The fourth light-hole miniband of a GaAs/AlGaAs superlattice with seven layers in 45.9 nm

At zero in-plane momentum, a light hole's envelope u(z) has H = −(d/dz) p (d/dz) + V, with p = (38.1/m) meV nm² for a relative mass m. These model layers repeat without end:

layer | material | d (nm) | V (meV) | m
1 | Al0.2Ga0.8As | 1.2 | 100 | 0.11
2 | GaAs | 10 | 0 | 0.09
3 | Al0.2Ga0.8As | 1.2 | 100 | 0.11
4 | GaAs | 12 | 0 | 0.09
5 | Al0.2Ga0.8As | 2.5 | 100 | 0.11
6 | GaAs | 15 | 0 | 0.09
7 | Al0.1Ga0.9As | 4 | 50 | 0.1

Enclose miniband 4 for all Bloch vectors, in meV.

All bounds are rounded outwards (lower ones down, upper ones up). Widths, gaps and percentages come from the printed bounds.

A free (Neumann) cut lets u jump, so it can only lower the levels. A hard (Dirichlet) one forces u = 0, and can only raise them. Neither leaves any dependence on the Bloch vector. Cutting all seven interfaces leaves boxes with levels V + p(jπ/d)², from j = 0 if free and j = 1 if hard. Here p ≈ 346.4, 423.3, 346.4, 423.3, 346.4, 423.3, 381.0 and pπ²/d² ≈ 2374, 41.78, 2374, 29.01, 547.0, 18.57, 235.0. Rounded outwards, the free levels start 0, 0, 0, 18, 29 and the hard ones 19, 30, 42, 75, 117.

Cutting through the middles of layers 1, 3 and 5 leaves three wells.

between layers | lowest free levels ≥ | lowest hard levels ≤
1 and 3 | 8.7, 52.3 | 32.1, 128.5
3 and 5 | 8.8, 43.2 | 21.3, 85.1
5 and 1 | 8.5, 33.6, 69.6 | 11.3, 44.6, 97.1

Sorted, these put miniband 4 in [33.6, 44.6] and miniband 5 above 43.2, which doesn't separate them.

Each level is certified by a count. A layer's solution with end values u and w gives ⟨H − E⟩ = a(u² + w²) − 2buw, where q = √(|E − V|/p), a = pq cot qd and b = pq/sin qd (hyperbolic if E < V). Adding these forms gives an exact Schur complement, a cyclic matrix in which neighbouring interfaces couple by −b (the last by +b if u is antiperiodic). So the levels below E number Σ ⌊qd/π⌋, over layers with E > V, plus that matrix's negative pivots (Wittrick–Williams).

By Floquet theory the bottom of miniband 4 is the fourth antiperiodic level. At E = 37, with p and q unrounded in the later columns:

layer | E − V | q | qd | a | b
1 | −63 | 0.4265 | 0.512 | 313.41 | 276.41
2 | 37 | 0.2956 | 2.956 | −667.97 | 679.59
3 | −63 | 0.4265 | 0.512 | 313.41 | 276.41
4 | 37 | 0.2956 | 3.548 | 291.09 | −316.85
5 | −63 | 0.4265 | 1.066 | 187.45 | 115.40
6 | 37 | 0.2956 | 4.435 | 35.69 | −130.14
7 | −13 | 0.1847 | 0.739 | 111.98 | 87.11

From the interface before layer 1, the diagonal is 425.39, −354.56, −354.56, 604.50, 478.54, 223.14, 147.67 and the corner entry 87.11. These rounded entries have pivots 425, −534, 510, 455, 258, 171, 1.3, of the same signs as the exact ones, so the count is 2 + 1 = 3 and the bottom is above 37.

The top of miniband 4 is the fourth periodic level. At E = 39.5:

layer | E − V | q | qd | a | b
1 | −60.5 | 0.4179 | 0.502 | 312.44 | 276.88
2 | 39.5 | 0.3055 | 3.055 | −1483.08 | 1488.71
3 | −60.5 | 0.4179 | 0.502 | 312.44 | 276.88
4 | 39.5 | 0.3055 | 3.666 | 223.79 | −258.47
5 | −60.5 | 0.4179 | 1.045 | 185.64 | 116.22
6 | 39.5 | 0.3055 | 4.582 | 16.97 | −130.42
7 | −10.5 | 0.1660 | 0.664 | 108.86 | 88.59

From the interface before layer 1, the diagonal is 421.30, −1170.64, −1170.64, 536.23, 409.43, 202.61, 125.83 and the corner entry −88.59. These rounded entries have pivots 421, −1353, 468, 372, 230, 144, −1.3, of the same signs as the exact ones, so the count is 2 + 2 = 4 and the top is below 39.5.

Bisecting on the same count gives the levels for each choice of cut:

cut at | bottom ≥ | top ≤ | excess over the last row's width | time
every interface | 18 | 75 | 2315% | –
every barrier | 33.6 | 44.6 | 366% | 0.5 s
middle of layer 1 only | 36.63 | 39.67 | 29% | 0.1 s on average
middle of layer 2 only | 22.6 | 51.1 | 1108% | –
middle of layer 3 only | 36.87 | 39.43 | 8.5% | –
middle of layer 4 only | 23.3 | 51.4 | 1091% | –
middle of layer 5 only | 34.95 | 42.73 | 230% | –
middle of layer 6 only | 21.5 | 41.0 | 726% | –
middle of layer 7 only | 34.12 | 43.35 | 291% | –
no cut | 37.07 | 39.43 | – | 55 ms

The free cut in layer 5 loses about 2.1 at the bottom. Adding γu² just after it and subtracting γu² just before it changes nothing in the uncut crystal, but makes the bound 36.42 at γ = 41, 37.07 at γ = 81 and 30.46 at γ = 160 meV nm. These γ are chosen from the uncut crystal's edge state, as about half, once and twice its p(du/dz)/u ≈ 81.4 there.

With no cut, the bottom is also at most 37.08 and the top at least 39.42, so the width lies in [2.34, 2.36]. Miniband 3 ends in [21.54, 21.55], so the gap below lies in [15.52, 15.54]. Miniband 5 starts in [52.69, 52.70], so the gap above lies in [13.26, 13.28].